Two-electron density-matrix bounds for 2H-1,2,3-triazole (C₂H₃N₃), (12e, 12o)

The model geometry is planar C2v, with these bond lengths in Å: C1–C2 1.40; C1–N3, C2–N1 1.32; N1–N2, N2–N3 1.31; C1–H1, C2–H2 1.07; N2–H3 1.01. Angles: N3–N2–N1 115°, H2–C2–N1 122°. H is the Coulomb Hamiltonian of 12 electrons in the 12 natural orbitals of a ¹A₁ CASSCF/cc-pVDZ solution, with 12 inner orbitals (7 a₁, 1 b₁, 4 b₂) kept full. This finite model is defined by its integrals in double precision, and its lower bounds say nothing about the continuum.

Orbitals (C2v labels; main atomic weights):
1 (a₁): σ(N–N); N1/N3 2p 39%, N2 2p 28%, N2 2s 18%
2 (a₁): σ(C–N); N1/N3 2p 50%, C 2p 33%
3 (b₂): σ(C–N); N1/N3 2p 55%, C 2p 26%
4 (b₂): σ(N–N); N1/N3 2p 51%, N2 2p 44%
5 (b₁): π(C–C, C–N); C 2p 76%, N1/N3 2p 23%
6 (a₂): π(C–N); N1/N3 2p 75%, C 2p 24%
7 (b₁): π*(C–N, N–N); N1/N3 2p 60%, C 2p 20%
8 (a₂): π*(C–C, C–N); C 2p 74%, N1/N3 2p 24%
9 (a₁): σ*(C–N, N–N); N1/N3 2p 27%, N1/N3 2s 23%, C 2p 15%
10 (a₁): σ*(C–N, N–N); N1/N3 2p 46%, C 2p 19%, N2 2s 14%
11 (b₂): σ*(C–N); C 2p 30%, C 2s 21%, N1/N3 2s 21%
12 (b₂): σ*(N–N); N2 2p 44%, N1/N3 2p 42%

The determinant Φ with occupations |222222000000⟩ lies at −240.7952 hartree. E is H's lowest singlet eigenvalue, in millihartree (mEh) from there, and −E will be called the correlation energy. How closely does each positivity condition bound E, and what does it forbid?

Energy bounds are rounded outwards (lower ones down, upper ones up). The gaps and percentages that follow come from the printed numbers, and are rounded down where marked ≥.

⟨H⟩ is linear in the one- and two-electron density matrices (the moments), so its minimum under conditions that every state obeys is a lower bound, here certified in interval arithmetic. The minimizing moments are called the optimum. With annihilators a, occupations n = a†a and their total N, ⟨B†B⟩ ≥ 0 for any linear combination B of monomials aa (D), a†a† (Q) or a†a (G). For aaa (T1) or a†aa (T2), the three-electron terms cancel in ⟨B†B + BB†⟩ ≥ 0. The moments are spin-invariant, and obey the sum rules ⟨X(N − 12)⟩ = ⟨XS_z⟩ = 0 for X = 1 or a†a. So the 12 electrons form 21 singlet and 45 triplet pairs, as do the 12 holes. The 1,446 distinct moments fill blocks of these sizes.
operators | A₁ | A₂ | B₁ | B₂
D, Q, spin 0 | 26 | 16 | 16 | 20
D, Q, spin 1 | 14 | 16 | 16 | 20
G, spin 0 | 40 | 32 | 32 | 40
G, spin 1 | 40 | 32 | 32 | 40
T1, spin 1/2 | 148 | 138 | 138 | 148
T1, spin 3/2 | 52 | 58 | 58 | 52
T2, spin 1/2 | 448 | 416 | 416 | 448
T2, spin 3/2 | 200 | 196 | 196 | 200

H couples Φ by V = 118 mEh to a function with occupations |222220200000⟩ that lies Δ = 748 above it, so those two alone reach about Δ/2 − √(V² + Δ²/4) = −18. Full CI (57,008 ¹A₁ functions) gives a state Ψ with the leading weights |222222000000⟩ 0.906, |222220200000⟩ 0.016, |222211110000⟩ 0.015, |222202020000⟩ 0.0053, |222121100100⟩ 0.0032, |222022000002⟩ 0.0028 and occupations 1.986, 1.978, 1.978, 1.975, 1.960, 1.926, 0.070, 0.043, 0.024, 0.023, 0.019, 0.017. Ψ proves E ≤ −178.718 and is numerically exact, so a lower bound's gap to that is its own slack. Among cheaper upper bounds, CISD (193 functions) gives −165.3, CISDT (1,523 functions) gives −166.5 and CISDTQ (7,174 functions) gives −178.23.

In the ladder, Pauli caps each spin orbital at one electron. An eigenvalue is the least value of a condition's mean square over B with coefficients of norm 1, and the last column has those below −10⁻⁵ of the next two conditions, at each optimum.
conditions | E ≥ | gap | gap over −E | seconds | eigenvalues
D | −12324 | 12145.282 | 6796% | 1.0 | Q −4.9, G −29
D+Pauli | −9570 | 9391.282 | 5255% | 0.9 | Q −1.0, G −9.9
DQ | −4637 | 4458.282 | 2495% | 0.9 | G −5.0, T1 −0.50
DG | −209.8 | 31.082 | 17% | 1.1 | Q −0.040, T1 −0.038
DQG | −204.0 | 25.282 | 14% | 1.3 | T1 −0.0082, T2 −0.017
DQG+T1 | −189.11 | 10.392 | 5.8% | 5.2 | T2 −0.0058
DQG+T2 | −179.760 | 1.042 | 0.58% | 39 | –
DQG+T1+T2 | −179.760 | 1.042 | 0.58% | 47 | –

D alone lets orbital 3 [σ(C–N)] hold 5.23 electrons, and Pauli closes 23% of the D gap.

The D+Pauli optimum violates Q, for example on orbital 3 [σ(C–N)]. For B = a†₃↑a†₃↓, B†B = (1−n₃↑)(1−n₃↓) = 1 − n₃↑ − n₃↓ + n₃↑n₃↓ has the mean 0.003 in Ψ, but −0.935 in that optimum. In all, Q closes 53% of the D+Pauli gap. Imposing this inequality alone gives E ≥ −9536, or 0.7% of the gain from Q.

The DQ optimum violates G, for example on orbitals 1 [σ(N–N)], 3 [σ(C–N)], 7 [π*(C–N, N–N)] and 8 [π*(C–C, C–N)]. Take B₁ = a†₃↓a₈↓ and B₂ = a†₁↑a₇↑.
rounded mean of | Ψ | DQ
B₁†B₁ = (1−n₃↓)n₈↓ = n₈↓ − n₃↓n₈↓ | 0.001 | −0.050
B₂†B₂ = (1−n₁↑)n₇↑ = n₇↑ − n₁↑n₇↑ | 0.001 | −0.154
B₁†B₂ = a†₈↓a₃↓a†₁↑a₇↑ = −a†₁↑a†₈↓a₇↑a₃↓ | 0.000 | 1.385
The last column's −0.154 for B₂ is already impossible, and the cross term makes it worse. For B = B₁ − B₂, ⟨B†B⟩ = −0.050 − 0.154 − 2×1.385 = −2.974, against 0.002 in Ψ. In all, G closes 99.4% of the DQ gap. Imposing this 2×2 block alone gives E ≥ −4627, or 0.2% of the gain from G. All of G on these 4 orbitals gives E ≥ −4610, or 0.6% of that gain.

The DG optimum violates Q, for example on orbitals 6 [π(C–N)] and 7 [π*(C–N, N–N)]. Take B₁ = a†₇↑a†₇↓ and B₂ = a†₆↑a†₆↓.
rounded mean of | Ψ | DG
B₁†B₁ = (1−n₇↑)(1−n₇↓) = 1 − n₇↑ − n₇↓ + n₇↑n₇↓ | 0.949 | 0.949
B₂†B₂ = (1−n₆↑)(1−n₆↓) = 1 − n₆↑ − n₆↓ + n₆↑n₆↓ | 0.020 | 0.018
B₁†B₂ = a₇↓a₇↑a†₆↑a†₆↓ = a†₆↑a†₆↓a₇↓a₇↑ | −0.125 | −0.145
In the last column the cross term's size exceeds the Cauchy–Schwarz limit √(0.949×0.018) = 0.131. For B = B₁ + 6B₂, ⟨B†B⟩ = 0.949 + 36×0.018 − 12×0.145 = −0.143, against 0.169 in Ψ. In all, Q closes 19% of the DG gap. Imposing this 2×2 block alone gains next to nothing. All of Q on these 2 orbitals gains next to nothing.

The DQG optimum violates T1, for example on orbitals 5 [π(C–C, C–N)], 6 [π(C–N)], 7 [π*(C–N, N–N)] and 8 [π*(C–C, C–N)]. Take B₁ = a₇↑a₆↓a₆↑ and B₂ = a₈↑a₆↑a₅↓ (braces are anticommutators).
rounded mean of | Ψ | DQG
{B₁†, B₁} = n₆↑n₆↓n₇↑ + (1−n₆↑)(1−n₆↓)(1−n₇↑) = 1 − n₆↑ − n₆↓ − n₇↑ + n₆↑n₆↓ + n₆↑n₇↑ + n₆↓n₇↑ | 0.0072 | 0.0002
{B₂†, B₂} = n₅↓n₆↑n₈↑ + (1−n₅↓)(1−n₆↑)(1−n₈↑) | 0.0054 | −0.0009
{B₁†, B₂} = −[n₆↑ + (1−n₆↑)]a†₆↓a†₇↑a₈↑a₅↓ = −a†₆↓a†₇↑a₈↑a₅↓ | 0.0040 | 0.0029
The last column's −0.0009 for B₂ is already impossible, and the cross term makes it worse. For B = B₁ − B₂, ⟨B†B + BB†⟩ = 0.0002 − 0.0009 − 2×0.0029 = −0.0065, against 0.0046 in Ψ. In all, T1 closes 59% of the DQG gap. Imposing this 2×2 block alone gains next to nothing. All of T1 on these 4 orbitals gives E ≥ −203.1, or 6.0% of the gain from T1.

The DQG optimum violates T2, for example on orbitals 5 [π(C–C, C–N)], 6 [π(C–N)], 7 [π*(C–N, N–N)] and 8 [π*(C–C, C–N)]. Take B₁ = a†₇↓a₈↑a₅↑ and B₂ = a†₈↓a₈↑a₆↑.
rounded mean of | Ψ | DQG
{B₁†, B₁} = n₅↑(1−n₇↓)n₈↑ + (1−n₅↑)n₇↓(1−n₈↑) = n₇↓ − n₅↑n₇↓ + n₅↑n₈↑ − n₇↓n₈↑ | 0.0080 | −0.0005
{B₂†, B₂} = n₆↑n₈↑(1−n₈↓) + (1−n₆↑)(1−n₈↑)n₈↓ | 0.0058 | −0.0008
{B₁†, B₂} = −[n₈↑ + (1−n₈↑)]a†₅↑a†₈↓a₇↓a₆↑ = −a†₅↑a†₈↓a₇↓a₆↑ | 0.0040 | 0.0029
The last column's −0.0008 for B₂ is already impossible, and the cross term makes it worse. For B = B₁ − B₂, ⟨B†B + BB†⟩ = −0.0005 − 0.0008 − 2×0.0029 = −0.0071, against 0.0058 in Ψ. In all, T2 closes 96% of the DQG gap. Imposing this 2×2 block alone gains next to nothing. All of T2 on these 4 orbitals gives E ≥ −203.1, or 3.7% of the gain from T2.

T2 closes 90% of the DQG+T1 gap. Its eigenvalue −0.0058 at that optimum belongs to B = 0.50 a†₇↑a₈↑a₆↑ + 0.37 a†₇↓a₈↓a₆↑ − 0.25 a†₅↓a₆↓a₆↑ + 0.20 n₈↓a₅↑ + 0.16 n₈↑a₅↑ + …

The optima's moments, here and above, are uncertified. In this selection, n with no arrow counts both spins, and S is an orbital's spin.
rounded mean of | Ψ | DQG+T1+T2 | DQG+T1 | DQG | DQ
n₁ | 1.986 | 1.986 | 1.985 | 1.982 | 1.000
n₂ | 1.978 | 1.978 | 1.975 | 1.974 | 1.000
n₃ | 1.978 | 1.977 | 1.975 | 1.974 | 1.000
n₄ | 1.975 | 1.975 | 1.971 | 1.972 | 1.000
n₅ | 1.960 | 1.960 | 1.957 | 1.949 | 1.000
n₆ | 1.926 | 1.925 | 1.923 | 1.915 | 1.000
n₇ | 0.070 | 0.071 | 0.077 | 0.083 | 1.000
n₈ | 0.043 | 0.044 | 0.047 | 0.053 | 1.000
n₉ | 0.024 | 0.024 | 0.026 | 0.026 | 1.000
n₁₀ | 0.023 | 0.023 | 0.026 | 0.028 | 1.000
n₁₁ | 0.019 | 0.020 | 0.021 | 0.023 | 1.000
n₁₂ | 0.017 | 0.018 | 0.019 | 0.022 | 1.000
a†₇↑a†₇↓a₆↓a₆↑ | −0.125 | −0.125 | −0.129 | −0.142 | 0.000
a†₈↑a†₈↓a₅↓a₅↑ | −0.075 | −0.076 | −0.084 | −0.109 | 0.000
a†₁₂↑a†₁₂↓a₄↓a₄↑ | −0.055 | −0.055 | −0.064 | −0.072 | −0.001
S₆·S₈ | −0.010 | −0.011 | −0.012 | −0.015 | 0.000
S₅·S₇ | −0.010 | −0.010 | −0.012 | −0.016 | 0.000

So −179.760 ≤ E ≤ −178.718. CISD provably holds at least 165.3/204.0 ≥ 81.0% of the correlation energy by DQG, and 165.3/179.760 ≥ 91.9% by DQG+T1+T2.